The spatial extent of cyanogen from energy bounds alone

Cyanogen, NCCN, is linear, in the order N–C–C–N along z. It has N–C = 1.16 Å and C–C = 1.39 Å. Ĥ is the Coulomb Hamiltonian of 8 electrons (18 more are frozen) in 9 orbitals: 1πu⁴ 1πg⁴ of Hartree–Fock (RHF) in cc-pVDZ, and the lowest 5 of the 7 virtual combinations closest to the STO-3G space. Its rounded integrals define a finite-basis problem, not the continuum one. Energies are in mEh, with totals counted from E(RHF) = −184.603 Eh. The Fock levels are 1πu −595 (61% on C), 1πg −494 (64% on N), 2πu 141 (61% on N), 2πg 394 (64% on C) and 5σu 413 (87% on C). Percentages are uncertified weights of orbitals on sets of like atoms and, below, of vectors in excitations i → a of the RHF determinant (only the largest are listed).

ψ is the lowest of 780 ¹Ag states (in D₂h), and A is the spatial extent, Σr² over the 8 active electrons, about the centre of nuclear charge (in a₀²). Operators are projected on these states. Enclose ⟨A⟩ in ψ from the concavity of the lowest energy of Ĥ + λA, using a sharp floor under the second level and these trial states, found anew at each λ in fixed orbitals: configuration interaction truncated by excitation rank. Bounds are rounded outwards. Widths are taken from the printed bounds; other table entries, intermediate steps and diagnostics use unrounded values.

As exceptions, the worked example's bounds on ⟨A⟩, its δ, each λ* and ratios quoted in the text come from the printed numbers. The Ritz bound U is rounded up, and Temple's L down.

Shell by shell, RHF gives 4×8.591 (1πu) + 4×11.099 (1πg) ≈ 78.76. A's spectrum lies between A₋ = 36.4 and A₊ = 115.7. With ψ as a trial state, the lowest ¹Ag level of Ĥ + λ(A − 78.8) obeys E₀(λ) ≤ E₀(0) + λ(⟨A⟩ − 78.8). So ⟨A⟩ is enclosed by a Ritz bound U ≥ E₀(0) and Temple's L = E − σ²/(β − E) ≤ E₀(±λ), where E and σ are a trial state's mean energy and spread. β is the second level (at λ = 0, 75% 1πu → 2πu) rounded down, and is proved by an untimed Cholesky factorization after lifting the lowest state. λ is in mEh per a₀².

CISDT (173 functions) has U = −150.1. At λ = 20, L = −207.58 − 146.54²/(187 + 207.58) ≈ −270, so ⟨A⟩ ≥ 78.8 + (−262.0 + 150.1)/20 ≈ 73. At λ = −20, L = −201.12 − 138.89²/(184 + 201.12) ≈ −251.3, so ⟨A⟩ ≤ 78.8 + (−150.1 + 251.3)/20 ≈ 84.
λ | E | σ | β | L | ⟨A⟩
−100 | −1356.2 | 173 | −874 | −1418.6 | ≤ 92
−50 | −455.9 | 162 | −65 | −522.9 | ≤ 87
−20 | −201.1 | 139 | 184 | −251.3 | ≤ 84
−10 | −162.5 | 161 | 221 | −230.3 | ≤ 87
−5 | −152.9 | 169 | 230 | −227.6 | ≤ 95
0 | −150.2 | 173 | 233 | −228.0 | –
5 | −154.4 | 171 | 231 | −230.7 | ≥ 62
10 | −165.5 | 166 | 222 | −236.5 | ≥ 70
20 | −207.6 | 147 | 187 | −262.0 | ≥ 73
50 | −475.8 | 165 | −76 | −544.3 | ≥ 70
100 | −1418.7 | 196 | −977 | −1505.6 | ≥ 65

Summed over excited states, the uncertified curvature −E₀″(0) is χ = 2×1.35²/444 (30% 1πg² → 2πu²) + 2×9.16²/775 (36% 1πg → 2πg) + 2×1.78²/872 (18% 1πu 1πg → 2πu 2πg) + … ≈ 0.248. If the uncertainty δ = U − L(0) = 77.9 and χ stayed constant, ±λ would give a width of 2δ/λ + χλ, which is least, 12, at λ* = √(155.8/0.248) ≈ 25. Of the actual 11, rounding aside, about 47% comes from curvature, 40% from the errors of L and the rest from the error of U.

For each trial space, trying round λ in a range set by λ*, the excitation gap and A's spread, and with the width in units of 0.156, the distance from RHF's 78.760 to the uncertified true 78.604:
trial | dimension | ms each | δ | λ* | best λ tried | lower | upper | width
RHF | 1 | <0.1 | 930 | 87 | ±20 | A₋ | A₊ | 510
CISD | 49 | 1 | 82 | 26 | ±20 | 69 | 89 | 130
CISDT | 173 | 2 | 78 | 25 | ±20 | 73 | 84 | 71
CISDTQ | 423 | 12 | 5.2 | 6.5 | ±5 | 76.8 | 80.5 | 24
CISDTQ5 | 631 | 23 | 4.6 | 6.1 | ±5 | 77.0 | 80.1 | 20
CISDTQ56 | 751 | 34 | 0.11 | 0.94 | ±1 | 78.36 | 78.85 | 3.1

From CISDT to CISDTQ56, δ shrinks 710-fold and the width 22-fold. Every interval contains the RHF value, 78.7604, so the direction of the correlation shift is not decided. Of the uncertified shift, −0.156, changes of occupation (chiefly 1πu −0.110, 1πg −0.155, 2πu +0.171 and 2πg +0.093) supply −0.149. The other −0.007 is off-diagonal, A_pq times the density matrix, with its largest terms from 1πg–2πg (4×4.66×(−0.00295) ≈ −0.055) and 1πu–2πu (4×4.91×0.00240 ≈ 0.047).

Varying C–C, with new orbitals, CISDTQ56 gives:
C–C | RHF value | β − U | δ | λ | lower | upper
1.20 Å | 71.27 | 381 | 0.094 | ±1 | 70.99 | 71.39
1.39 Å | 78.76 | 397 | 0.11 | ±1 | 78.36 | 78.85
1.50 Å | 83.23 | 402 | 0.12 | ±1 | 82.76 | 83.29
1.70 Å | 91.69 | 404 | 0.13 | ±1 | 91.10 | 91.70

So ⟨A⟩ rises at each step from 1.20 Å to 1.70 Å.